Checking a proposed bound for a compass model in a field on a tetrahedron

Each site has a spin ½ with Pauli matrices X, Y, Z, and a string is a product of these. A bound on the lowest eigenvalue E₀ is claimed by adding the numbered lines. Is the proof sound, and is the claim true?
  (a) H = −3Z₁Z₂ − 3X₁X₃ − 3Y₁Y₄ − 3Y₂Y₃ − 3X₂X₄ − 3Z₃Z₄ − Z₁ − Z₂ − Z₃ − Z₄
    (1) −Z₁ ≥ −1
    (2) −Z₂ ≥ −1
    (3) −3Z₁Z₂ − 3X₁X₃ − Z₃ − 3Y₂Y₃ ≥ −2√7, as these anticommute
    (4) −3X₂X₄ − 3Z₃Z₄ − 3Y₁Y₄ ≥ −3√3, as these anticommute
    (5) −Z₄ ≥ −1
    Claim: E₀ ≥ −3 − 3√3 − 2√7
  (b) H = −Z₁Z₂ − Y₁Y₃ − X₁X₄ − X₂X₃ − Y₂Y₄ − Z₃Z₄ − Z₁ − Z₂ − Z₃ − Z₄
    (1) −Z₁ ≥ −1
    (2) −Z₂ ≥ −1
    (3) −Z₁Z₂ ≥ −1
    (4) −X₂X₃ − Z₃ − Y₁Y₃ ≥ −√3, as these anticommute
    (5) −X₁X₄ − Z₄ − Y₂Y₄ ≥ −√3, as these anticommute
    (6) −Z₃Z₄ ≥ −1
    Claim: E₀ ≥ −4 − 2√3

Proved bounds are rounded outwards (lower ones down, upper ones up). Percentages come from the rounded numbers as printed.

(a) Line by line:
(1) (−Z₁)² = 1, so the minimum is −1.
(2) (−Z₂)² = 1, so the minimum is −1.
(3) Z₁Z₂ and Z₃ commute, and leave the cross term 2(−3Z₁Z₂)(−Z₃) = 6Z₁Z₂Z₃. The square is 28 + 6Z₁Z₂Z₃, so the minimum is −√34, not −2√7.
(4) (−3X₂X₄ − 3Z₃Z₄ − 3Y₁Y₄)² = 27, so the minimum is −3√3.
(5) (−Z₄)² = 1, so the minimum is −1.
The left sides add up to H. With line (3) corrected, the argument proves only E₀ ≥ −1 − 1 − √34 − 3√3 − 1 = −3 − 3√3 − √34 ≥ −14.0272, against the claimed −3 − 3√3 − 2√7 ≈ −13.4877.

For an upper bound, start from the state with Z₁ = Z₂ = Z₃ = Z₄ = 1. With c = cos θ and s = sin θ, U = exp(iθG/2) has U†PU = cP + i·sPG if P anticommutes with G. Apply U in turn for
  G = X₂Y₄, c₁ = 12/13, s₁ = −5/13
  G = X₁Y₃, c₂ = 12/13, s₂ = −5/13
  G = Y₁X₄, c₃ = 24/25, s₃ = 7/25
  G = X₂Y₃, c₄ = 12/13, s₄ = 5/13
Only products of the fixed strings have nonzero means in the starting state, so ⟨Z₁Z₂⟩ = ⟨Z₃Z₄⟩ = c₁c₂c₃c₄ = 41472/54925, ⟨X₁X₃⟩ = −s₂c₃c₄ − s₁s₃s₄ = 323/845, ⟨Y₁Y₄⟩ = c₁s₃ = 84/325, ⟨Y₂Y₃⟩ = c₁s₄ = 60/169, ⟨X₂X₄⟩ = −s₁ = 5/13, ⟨Z₁⟩ = c₂c₃ = 288/325, ⟨Z₂⟩ = c₁c₄ = 144/169, ⟨Z₃⟩ = c₂c₄ = 144/169, ⟨Z₄⟩ = c₁c₃ = 288/325. This gives ⟨H⟩ = −3·(41472/54925) − 3·(323/845) − 3·(84/325) − 3·(60/169) − 3·(5/13) − 3·(41472/54925) − 288/325 − 144/169 − 144/169 − 288/325 ≤ −12.1479. That does not contradict the claim.

On any set of mutually anticommuting strings P, Σ⟨P⟩² ≤ 1, because the operator Σ⟨P⟩P has the mean Σ⟨P⟩² and squares to that same number. These inequalities can be added with weights. The weighted sets
  3 × {Z₁Z₂, X₁X₃, Y₂Y₃}
  2 × {X₁X₃, Y₂Y₃, Z₃}
  2 × {Y₂Y₃, X₂X₄, Z₂}
  3 × {Y₂Y₃, X₂X₄, Z₃Z₄}
  3 × {Z₁Z₂, Y₁Y₄, X₂X₄}
  2 × {X₁X₃, Y₁Y₄, Z₁}
  3 × {X₁X₃, Y₁Y₄, Z₃Z₄}
  2 × {Y₁Y₄, X₂X₄, Z₄}
add up to 6⟨Z₁Z₂⟩² + 10⟨X₁X₃⟩² + 10⟨Y₁Y₄⟩² + 10⟨Y₂Y₃⟩² + 10⟨X₂X₄⟩² + 6⟨Z₃Z₄⟩² + 2⟨Z₁⟩² + 2⟨Z₂⟩² + 2⟨Z₃⟩² + 2⟨Z₄⟩² ≤ 20. By Cauchy–Schwarz, with each squared coupling divided by its coefficient in that sum,
  ⟨H⟩² ≤ 20·(9/6 + 9/10 + 9/10 + 9/10 + 9/10 + 9/6 + 1/2 + 1/2 + 1/2 + 1/2) = 172,
so E₀ ≥ −2√43 ≥ −13.1149. The claim is true, though its proof was not sound.

Hence −13.1149 ≤ E₀ ≤ −12.1479, a gap of 8.0% of the trial energy's depth below the spectrum's mean (at 0). Numerically (uncertified) E₀ ≈ −12.4081, so the lower bound has 73% of the slack.

(b) Line by line:
(1) (−Z₁)² = 1, so the minimum is −1.
(2) (−Z₂)² = 1, so the minimum is −1.
(3) (−Z₁Z₂)² = 1, so the minimum is −1.
(4) (−X₂X₃ − Z₃ − Y₁Y₃)² = 3, so the minimum is −√3.
(5) (−X₁X₄ − Z₄ − Y₂Y₄)² = 3, so the minimum is −√3.
(6) (−Z₃Z₄)² = 1, so the minimum is −1.
The left sides add up to H. So the proof is sound, and E₀ ≥ −4 − 2√3 ≥ −7.4642.

For an upper bound, start from the state with Z₁ = Z₂ = Z₃ = Z₄ = 1. Apply U in turn for
  G = X₂Y₄, c₁ = 24/25, s₁ = 7/25
  G = X₁Y₃, c₂ = 24/25, s₂ = 7/25
  G = Y₁X₄, c₃ = 40/41, s₃ = −9/41
  G = X₂Y₃, c₄ = 40/41, s₄ = −9/41
Then ⟨Z₁Z₂⟩ = ⟨Z₃Z₄⟩ = c₁c₂c₃c₄ = 36864/42025, ⟨Y₁Y₃⟩ = s₂ = 7/25, ⟨X₁X₄⟩ = −c₂s₃ = 216/1025, ⟨X₂X₃⟩ = −c₂s₄ = 216/1025, ⟨Y₂Y₄⟩ = s₁c₃c₄ + s₂s₃s₄ = 7/25, ⟨Z₁⟩ = c₂c₃ = 192/205, ⟨Z₂⟩ = c₁c₄ = 192/205, ⟨Z₃⟩ = c₂c₄ = 192/205, ⟨Z₄⟩ = c₁c₃ = 192/205. This gives ⟨H⟩ = −36864/42025 − 7/25 − 216/1025 − 216/1025 − 7/25 − 36864/42025 − 192/205 − 192/205 − 192/205 − 192/205 ≤ −6.4821.

Hence −7.4642 ≤ E₀ ≤ −6.4821, a gap of 15% of the trial energy's depth below the spectrum's mean (at 0). Numerically E₀ ≈ −6.4983, so the lower bound has 98% of the slack.